Magnetization steps of spins 1/2 and 1 on a centred wheel with 6 spokes

Sites 1…6 have spin s = 1; site 7 has spin s = 1/2. H = Σ J Sᵢ·Sⱼ over 12 bonds:
J = 4 on 1–2, 1–6, 2–3, 3–4, 4–5, 5–6
J = 1 on 1–7, 2–7, 3–7, 4–7, 5–7, 6–7
Bound the lowest energy E(S) of each total spin. With M the total Sᶻ, which M are provably the ground state's in H − hM?

Bounds on E(S) are rounded outwards (lower ones down, upper ones up). Gaps, steps and percentages come from the printed numbers.

The polarized state has E(13/2) = 6×4 + 6×0.5 = 27. A magnon Σ uᵢS⁻ᵢ lowers this by ε if εuᵢ = Σⱼ J sⱼ(uᵢ − uⱼ). Here Σⱼ J sⱼ is 8.5 on {1…6} and 6 on {7}, which leads to ε(ε − 9/2)²(ε − 13/2)(ε − 25/2)²(ε − 33/2) = 0. The largest ε is 16.5. With each spin split into 2s spins 1/2, magnons are bosons whose hard cores and SᶻSᶻ repulsion (J > 0) only raise the energy, so E(13/2 − k) ≥ 27 − 16.5k, and ε is the saturation field. A mode with this ε has u = 1 on {1,3,5} and −1 on {2,4,6}, and 0 elsewhere.

For S = 5/2, split H − 8.5M into solvable pieces, whose minima add up to a lower bound. S(A) sums the spins on the sites A, and a ⊗ b → c gives the sizes of two spins and of their sum. M′ is a piece's own M:
  3.5 S₁·S₂ − 3.5M′ is least at 1 ⊗ 1 → 0: 3.5×(−2) − 3.5×0 = −7; likewise S₁·S₆, S₂·S₃, S₃·S₄, S₄·S₅ and S₅·S₆
  0.25 S(1,2,7)² − 0.75M′ is least at spin 1/2: 0.25×0.75 − 0.75×(1/2) = −0.1875; likewise S(1,6,7)², S(2,3,7)², S(3,4,7)², S(4,5,7)² and S(5,6,7)²
Bonds in several pieces get their full J: 3.5 + 0.5 = 4 on 1–2; 2×0.5 = 1 on 1–7 (and bonds equivalent by symmetry). The pieces' fields total 2×3.5 + 2×0.75 = 8.5 on 1…6; 6×0.75 = 4.5 on 7. The field missing on single spins costs at most 4×(1/2) = 2. Subtract the squares' s(s+1) terms, 7.125. The sum is −6×7 − 6×0.1875 − 2 − 7.125 = −52.25, so at M = S, E(S) ≥ −52.25 + 8.5S.

A moment bound minimizes ⟨H⟩ requiring only ⟨O†O⟩ ≥ 0 for spin polynomials O of a given degree (at degree 3, scalars and vectors on connected sites), and that S² acts as S(S+1) in the moments used. From degree 2 it also uses two facts about a sector's lowest state: ⟨[H, Sᵢ·Sⱼ×Sₖ]⟩ = 0, and ⟨[O, [H, O]]⟩ ≥ 0 for O = Σ c Sᵢ·Sⱼ. At S = 5/2 the sizes are 4 (<0.1 s), 30 (<0.1 s) and 102 (0.2 s) moments. Certified bounds on E(S), with the pieces retuned for each S:
S | multiplets | magnons ≥ | pieces ≥ | degree 1 ≥ | degree 2 ≥ | degree 3 ≥ | trial ≤
11/2 | 6 | 10.500 | 10.500 | −8.714 | 9.836 | 10.499 | 10.500
9/2 | 20 | −6.000 | −6.000 | −21.931 | −4.598 | −3.964 | −3.957
7/2 | 44 | −22.500 | −22.500 | −32.479 | −16.304 | −15.800 | −15.695
5/2 | 69 | −39.000 | −31.000 | −40.353 | −25.257 | −24.931 | −24.846
3/2 | 76 | −55.500 | −37.500 | −45.546 | −31.391 | −31.163 | −31.087
1/2 | 51 | −72.000 | −37.500 | −48.001 | −34.615 | −34.605 | −34.469
At S = 1/2 the degree 3 minimization didn't converge, so that bound holds but may be needlessly low.

Relative to the spectrum's width, about 27 + 34.469 = 61.469, the worst gaps to the trial energies are 61% for magnons (at S = 1/2), 11% for pieces (at S = 7/2), 31% for degree 1 (at S = 11/2), 1.1% for degree 2 (at S = 11/2) and 0.22% for degree 3 (at S = 1/2).

M = S is lowest wherever its trial energy − hS is below the lower bound − hS′ of every other spin S′. That proves these steps below saturation:
  M = 1/2 between h = 0 and −31.163 + 34.469 = 3.306
  M = 3/2 between h = −31.087 + 34.605 = 3.518 and −24.931 + 31.087 = 6.156
  M = 5/2 between h = −24.846 + 31.163 = 6.317 and −15.8 + 24.846 = 9.046
  M = 7/2 between h = −15.695 + 24.931 = 9.236 and −3.964 + 15.695 = 11.731
  M = 9/2 between h = −3.957 + 15.8 = 11.843 and 10.5 + 3.957 = 14.457
  M = 11/2 between h = 10.5 + 3.964 = 14.464 and 27 − 10.5 = 16.5
The widest of these, at 1/13 of the full M, spans 20% of the saturation field.